Binary alloy on the hcp lattice, with V₁, V₁′, V₂ and Y

The infinite hcp lattice consists of the integer points (x, y, z) with x − y ≡ 0 mod 3 for even z and x − y ≡ 1 mod 3 for odd z, with metric R² = x² + xy + y² + 2z². Each site has an occupation n = 0 or 1, and H = Σ V nᵢnⱼ + Σ Y nᵢnⱼnₖnₗ, counting each pair once, with couplings labelled by symmetry class. A solute atom has n = 1, and a host atom n = 0. Y acts on every image of the regular tetrahedron (2,−1,0), (0,0,0), (1,1,0), (1,0,1) (2 per site).

class | R² | example | pairs per site
1 | 3 | (0,0,0) to (1,1,0), Δz = 0 | 3
1′ | 3 | (0,0,0) to (1,0,1), Δz = ±1 | 3
2 | 6 | (0,0,0) to (0,2,1) | 3

Bound the least energy per site E₀ at each concentration θ from 0 to 1, for (V₁, V₁′, V₂, Y) = (4, 3, 1, 2), (6, −2, 1, 1), (12, 5, 2, −3), (12, 1, 2, −3) and (10, −3, 2, 4).

With spatial averages θ = ⟨n⟩, P = ⟨nᵢnⱼ⟩ and U = ⟨nᵢnⱼnₖnₗ⟩, the energy per site is E = 3V₁P₁ + 3V₁′P₁′ + 3V₂P₂ + 2YU. An inequality that holds in every state of a small cluster can be averaged over all the cluster's symmetry images. That makes it a linear constraint on these moments in any configuration, periodic or not. Below, a, b, c, … are the values on a cluster's sites, in order, and brackets give the classes of their pairs. Coexisting domains of two structures attain the chord between their points (θ, E). Kanamori's method proves a chord to be E₀ by writing E minus the chord as a sum of nonnegative terms.

For (4, 3, 1, 2), E = 12P₁ + 9P₁′ + 3P₂ + 4U. A search of periodic cells suggests these structures, with moments (θ, P₁, P₁′, P₂, U):
I: the pure host; (0, 0, 0, 0, 0); E = 0
II: solute atoms only where 2x + 3z ≡ 1 mod 6 (6-site cell, space group P-62m); (1/6, 0, 0, 0, 0); E = 0
III: solute atoms only where y + 2z ≡ 0 mod 4 (8-site cell, space group Pmmn); (1/4, 0, 0, 1/6, 0); E = 1/2
IV: solute atoms only where x ≡ 0 mod 3 (6-site cell, space group Cmcm); (1/3, 0, 1/9, 1/9, 0); E = 4/3
V: solute atoms only where y + 2z ≡ 0, 1 mod 4 (8-site cell, space group Pnma); (1/2, 1/6, 1/6, 1/3, 0); E = 9/2
VI: host atoms only where x ≡ 0 mod 3 (6-site cell, space group Cmcm); (2/3, 1/3, 4/9, 4/9, 0); E = 28/3
VII: host atoms only where y + 2z ≡ 0 mod 4 (8-site cell, space group Pmmn); (3/4, 1/2, 1/2, 2/3, 0); E = 25/2
VIII: host atoms only where 2x + 3z ≡ 0 mod 6 (6-site cell, space group P-62m); (5/6, 2/3, 2/3, 2/3, 1/3); E = 52/3
IX: the pure solute; (1, 1, 1, 1, 1); E = 28

Chord I–II is exact, as E = 12P₁ + 9P₁′ + 3P₂ + 4U ≥ 0.
On the regular octahedron a (0,0,0), b (1,1,0), c (−1,2,0), d (1,0,1), e (−1,1,1), f (0,2,1) [ab, ac, bc, de, df, ef in class 1; ad, ae, bd, bf, ce, cf in 1′; af, be, cd in 2], the integer N = a+b+c+d+e+f has ⟨N⟩ = 6θ and ⟨N²⟩ = 6θ + 12P₁ + 12P₁′ + 6P₂, so (N−1)(N−2) ≥ 0 gives L₁ = 1 − 6θ + 6P₁ + 6P₁′ + 3P₂ ≥ 0.
Chord II–III is exact, as E − (6θ − 1) = L₁ + 6P₁ + 3P₁′ + 4U ≥ 0.
On the regular tetrahedron a (2,−1,0), b (0,0,0), c (1,1,0), d (1,0,1) [ab, ac, bc in 1; ad, bd, cd in 1′], N = a+b+c+d has ⟨N⟩ = 4θ and ⟨N²⟩ = 4θ + 6P₁ + 6P₁′, so (N−1)(N−2) ≥ 0 gives L₂ = 1 − 4θ + 3P₁ + 3P₁′ ≥ 0.
Chord III–IV is exact, as E − (10θ − 2) = L₁ + L₂ + 3P₁ + 4U ≥ 0.
On (0,0,0), (1,1,0), (−1,2,0) [all pairs in class 1], (a+b+c−1)(a+b+c−2) ≥ 0 gives L₃ = 1 − 3θ + 3P₁ ≥ 0.
On the sites of L₁, N = a+b+c+d+e+f has ⟨N⟩ = 6θ and ⟨N²⟩ = 6θ + 12P₁ + 12P₁′ + 6P₂, so (N−2)(N−3) ≥ 0 gives L₄ = 1 − 4θ + 2P₁ + 2P₁′ + P₂ ≥ 0.
Chord IV–V is exact, as E − (19θ − 5) = L₂ + L₃ + 3L₄ + 4U ≥ 0.
On the sites of L₂, N = a+b+c+d has ⟨N⟩ = 4θ and ⟨N²⟩ = 4θ + 6P₁ + 6P₁′, so (N−2)(N−3) ≥ 0 gives L₅ = 3 − 8θ + 3P₁ + 3P₁′ ≥ 0.
On the sites of L₁, N = a+b+c+d+e+f has ⟨N⟩ = 6θ and ⟨N²⟩ = 6θ + 12P₁ + 12P₁′ + 6P₂, so (N−3)(N−4) ≥ 0 gives L₆ = 2 − 6θ + 2P₁ + 2P₁′ + P₂ ≥ 0.
Chord V–VI is exact, as E − (29θ − 10) = L₃ + L₅ + 3L₆ + 4U ≥ 0.
On (0,0,0), (1,1,0) [in class 1], L₇ = ⟨(1−a)(1−b)⟩ = 1 − 2θ + P₁ ≥ 0.
On the sites of L₁, N = a+b+c+d+e+f has ⟨N⟩ = 6θ and ⟨N²⟩ = 6θ + 12P₁ + 12P₁′ + 6P₂, so (N−4)(N−5) ≥ 0 gives L₈ = 10 − 24θ + 6P₁ + 6P₁′ + 3P₂ ≥ 0.
Chord VI–VII is exact, as E − (38θ − 16) = L₅ + 3L₇ + L₈ + 4U ≥ 0.
On (0,0,0), (1,0,1) [in class 1′], L₉ = ⟨(1−a)(1−b)⟩ = 1 − 2θ + P₁′ ≥ 0.
On the regular tetrahedron a (2,−1,0), b (0,0,0), c (1,1,0), d (1,0,1) [ad, bd, cd in class 1′; abcd in U], L₁₀ = ⟨ad(1−b)(1−c) + d(1−a)(1−c) + d(1−a)(1−b)⟩ = 2θ − 3P₁′ + U ≥ 0.
Chord VII–VIII is exact, as E − (58θ − 31) = 6L₇ + L₈ + 15L₉ + 4L₁₀ ≥ 0.
On (0,0,0), (0,2,1) [in class 2], L₁₁ = ⟨(1−a)(1−b)⟩ = 1 − 2θ + P₂ ≥ 0.
Chord VIII–IX is exact, as E − (64θ − 36) = 12L₇ + 21L₉ + 4L₁₀ + 3L₁₁ ≥ 0.

The formation energies E − 28θ are −14/3 (II), −13/2 (III), −8 (IV), −19/2 (V), −28/3 (VI), −17/2 (VII) and −6 (VIII). A linear program at fixed θ also bounds E₀, starting from the range that the one-site moment leaves each term alone (Fréchet's inequalities). The table gives its bound at the θ of II, III, IV, V, VI, VII and VIII as larger clusters are admitted, and the worst gap there, relative to the 145/64 by which VII beats a random arrangement with the same θ, which has E = 945/64.

θ | 1/6 | 1/4 | 1/3 | 1/2 | 2/3 | 3/4 | 5/6 | gap
each term alone (Fréchet) | 0 | 0 | 0 | 0 | 8 | 12 | 52/3 | 199%
plus L on ≤ 3 sites | 0 | 0 | 0 | 2 | 8 | 12 | 52/3 | 110%
plus L on ≤ 4 sites | 0 | 0 | 1 | 7/2 | 9 | 12 | 52/3 | 44%
plus L on ≤ 6 sites | 0 | 1/2 | 4/3 | 9/2 | 28/3 | 25/2 | 52/3 | 0

For (6, −2, 1, 1), E = 18P₁ − 6P₁′ + 3P₂ + 2U. The candidates are:
I: θ = 0, E = 0
X: solute atoms only at (0,0,0), (2,1,1), with periods (0,0,2), (2,2,0), (−2,4,0) (8-site cell, space group Cmcm); (1/4, 0, 1/12, 0, 0); E = −1/2
IV: θ = 1/3, E = −1/3
XI: solute atoms only where x + y + z ≡ 0 mod 2 (4-site cell, space group Pmmn); (1/2, 1/6, 1/3, 0, 0); E = 1
VI: θ = 2/3, E = 14/3
XII: host atoms only at (0,0,0), (1,3,1), with periods (0,0,2), (2,2,0), (−2,4,0) (8-site cell, space group Cmcm); (3/4, 1/2, 7/12, 1/2, 1/4); E = 15/2
IX: θ = 1, E = 17

On the sites of L₂, N = a+b+c−d has ⟨N⟩ = 2θ and ⟨N²⟩ = 4θ + 6P₁ − 6P₁′, so N(N−1) ≥ 0 gives L₁₂ = θ + 3P₁ − 3P₁′ ≥ 0.
Chord I–X is exact, as E + 2θ = 2L₁₂ + 12P₁ + 3P₂ + 2U ≥ 0.
Chord X–IV is exact, as E − (2θ − 1) = L₁ + 4L₁₂ + 2U ≥ 0.
Chord IV–XI is exact, as E − (8θ − 3) = 3L₄ + 4L₁₂ + 2U ≥ 0.
On the regular tetrahedron a (2,−1,0), b (0,0,0), c (1,1,0), d (1,0,1) [ab, ac, bc in class 1; abcd in U], L₁₃ = ⟨abc(1−d) + (1−a)(1−b)(1−c)⟩ = 1 − 3θ + 3P₁ − U ≥ 0.
Chord XI–VI is exact, as E − (22θ − 10) = 2L₃ + 3L₆ + 4L₁₀ + 2L₁₃ ≥ 0.
Chord VI–XII is exact, as E − (34θ − 18) = 6L₇ + L₈ + 4L₁₀ + 2L₁₃ ≥ 0.
Chord XII–IX is exact, as E − (38θ − 21) = 18L₇ + 2L₁₀ + 3L₁₁ ≥ 0.
The formation energies E − 17θ are −19/4 (X), −6 (IV), −15/2 (XI), −20/3 (VI) and −21/4 (XII).

For (12, 5, 2, −3), E = 36P₁ + 15P₁′ + 6P₂ − 6U. The candidates are:
I: θ = 0, E = 0
II: θ = 1/6, E = 0
III: θ = 1/4, E = 1
IV: θ = 1/3, E = 7/3
V: θ = 1/2, E = 21/2
VI: θ = 2/3, E = 64/3
XII: θ = 3/4, E = 113/4
IX: θ = 1, E = 51

On the sites of L₁₃, ⟨3abc(1−d) + ab(1−c) + ac(1−b) + bc(1−a)⟩ = 3P₁ − 3U, so L₁₄ = P₁ − U ≥ 0.
Chord I–II is exact, as E = 6L₁₄ + 30P₁ + 15P₁′ + 6P₂ ≥ 0.
Chord II–III is exact, as E − (12θ − 2) = 2L₁ + 6L₁₄ + 18P₁ + 3P₁′ ≥ 0.
Chord III–IV is exact, as E − (16θ − 3) = 2L₁ + L₂ + 6L₁₄ + 15P₁ ≥ 0.
Chord IV–V is exact, as E − (49θ − 14) = L₂ + L₃ + 6L₄ + 6L₁₃ ≥ 0.
Chord V–VI is exact, as E − (65θ − 22) = L₃ + L₅ + 6L₆ + 6L₁₃ ≥ 0.
On the regular tetrahedron a (2,−1,0), b (0,0,0), c (1,1,0), d (1,0,1) [ab, ac, bc in 1; ad, bd, cd in 1′; abcd in U], L₁₅ = ⟨a(1−b)(1−c)(1−d) + (1−a)(1−c)(1−d) + (1−a)(1−b)(1−d) + (1−a)(1−b)(1−c)⟩ = 3 − 8θ + 3P₁ + 3P₁′ − U ≥ 0.
Chord VI–XII is exact, as E − (83θ − 34) = 6L₇ + 2L₈ + 5L₁₃ + L₁₅ ≥ 0.
Chord XII–IX is exact, as E − (91θ − 40) = 18L₇ + 6L₁₁ + L₁₃ + 5L₁₅ ≥ 0.
The formation energies E − 51θ are −17/2 (II), −47/4 (III), −44/3 (IV), −15 (V), −38/3 (VI) and −10 (XII). At θ = 1/3 the linear program's bound, with Fréchet's inequalities always kept, drops from 7/3 to 2 without L₂. No other single L matters there.

For (12, 1, 2, −3), E = 36P₁ + 3P₁′ + 6P₂ − 6U. The candidates are:
I: θ = 0, E = 0
II: θ = 1/6, E = 0
X: θ = 1/4, E = 1/4
IV: θ = 1/3, E = 1
XI: θ = 1/2, E = 7
VI: θ = 2/3, E = 16
XII: θ = 3/4, E = 85/4
IX: θ = 1, E = 39

Chord I–II is exact, as E = 6L₁₄ + 30P₁ + 3P₁′ + 6P₂ ≥ 0.
Chord II–X is exact, as E − (3θ − 1/2) = (1/2)L₁ + 6L₁₄ + 27P₁ + (9/2)P₂ ≥ 0.
Chord X–IV is exact, as E − (9θ − 2) = 2L₁ + 3L₁₂ + 6L₁₄ + 9P₁ ≥ 0.
On the sites of L₁₅, L₁₆ = ⟨bc(1−d) + ac(1−d) + ab(1−d) + d(1−a)(1−b)(1−c)⟩ = θ + 3P₁ − 3P₁′ − U ≥ 0.
Chord IV–XI is exact, as E − (36θ − 11) = 6L₄ + 2L₁₂ + 5L₁₃ + L₁₆ ≥ 0.
On a (2,−1,0), b (0,0,0), c (3,0,0), d (1,1,0), e (2,2,0), f (1,0,1), g (2,1,1), k (0,2,1), add these lines, whose means follow the arrows:
  d − 2(a + c) → −3θ
  ac → P₁
  −(bf + df + dg + dk + eg) → −5P₁′
  ag + cf → 2P₂
  abdf + cdeg + dfgk → 3U
Over 2⁸ states the least sum is −3, so L₁₇ = 3 − 3θ + P₁ − 5P₁′ + 2P₂ + 3U ≥ 0.
Chord XI–VI is exact, as E − (54θ − 20) = 4L₆ + 9L₁₃ + L₁₇ ≥ 0.
On a (0,0,0), b (1,1,0), c (−1,2,0), d (0,3,0), e (1,0,1), f (−1,1,1), g (2,1,1), k (0,2,1), add:
  −(b + k) − 3(c + e) − 4(a + f) → −16θ
  ab + ac + ef + fk → 4P₁
  ae + af + cf − (bg + bk + dk) → 0, in class 1′
  ak + bf + ce → 3P₂
  bcdk + begk → 2U
Over 2⁸ states the least sum is −8, so L₁₈ = 8 − 16θ + 4P₁ + 3P₂ + 2U ≥ 0.
Chord VI–XII is exact, as E − (63θ − 26) = (1/2)L₈ + 9L₁₃ + (3/2)L₁₈ ≥ 0.
Chord XII–IX is exact, as E − (71θ − 32) = 18L₇ + 6L₁₁ + 5L₁₃ + L₁₅ ≥ 0.
The formation energies E − 39θ are −13/2 (II), −19/2 (X), −12 (IV), −25/2 (XI), −10 (VI) and −8 (XII).

For (10, −3, 2, 4), E = 30P₁ − 9P₁′ + 6P₂ + 8U. The candidates are:
I: θ = 0, E = 0
X: θ = 1/4, E = −3/4
IV: θ = 1/3, E = −1/3
XI: θ = 1/2, E = 2
VI: θ = 2/3, E = 26/3
VII: θ = 3/4, E = 29/2
VIII: θ = 5/6, E = 62/3
IX: θ = 1, E = 35

Chord I–X is exact, as E + 3θ = 3L₁₂ + 21P₁ + 6P₂ + 8U ≥ 0.
On the sites of L₁₈, add:
  −(a + c + e + f) → −4θ
  ab + ac + bc + bd + cd + ef + eg + ek + fk + gk → 10P₁
  ae + af + cf − (bg + bk + dk) → 0, in class 1′
  ak + bf + ce → 3P₂
  −(bcdk + begk) → −2U
Over 2⁸ states the least sum is −1, so L₁₉ = 1 − 4θ + 10P₁ + 3P₂ − 2U ≥ 0.
Chord X–IV is exact, as E − (5θ − 2) = 3L₁₂ + 2L₁₉ + P₁ + 12U ≥ 0.
On the sites of L₁₇, add:
  −(a + c) → −2θ
  ab + ac + ad + bd + cd + ce + de + fg + fk + gk → 10P₁
  −(bf + df + dg + dk + eg) → −5P₁′
  ag + cf → 2P₂
  −(abdf + cdeg + dfgk) → −3U
Over 2⁸ states the least sum is −1, so L₂₀ = 1 − 2θ + 10P₁ − 5P₁′ + 2P₂ − 3U ≥ 0.
Chord IV–XI is exact, as E − (14θ − 5) = 4L₄ + 4L₁₂ + L₂₀ + 11U ≥ 0.
Chord XI–VI is exact, as E − (40θ − 18) = (25/3)L₃ + (4/3)L₆ + (7/3)L₁₇ + U ≥ 0.
Chord VI–VII is exact, as E − (70θ − 38) = 22L₇ + 3L₁₀ + 2L₁₈ + U ≥ 0.
Chord VII–VIII is exact, as E − (74θ − 41) = 22L₇ + 3L₉ + 4L₁₀ + 2L₁₈ ≥ 0.
Chord VIII–IX is exact, as E − (86θ − 51) = 30L₇ + 15L₉ + 8L₁₀ + 6L₁₁ ≥ 0.
The formation energies E − 35θ are −19/2 (X), −12 (IV), −31/2 (XI), −44/3 (VI), −47/4 (VII) and −17/2 (VIII).

The searches whose results were kept took 2 s.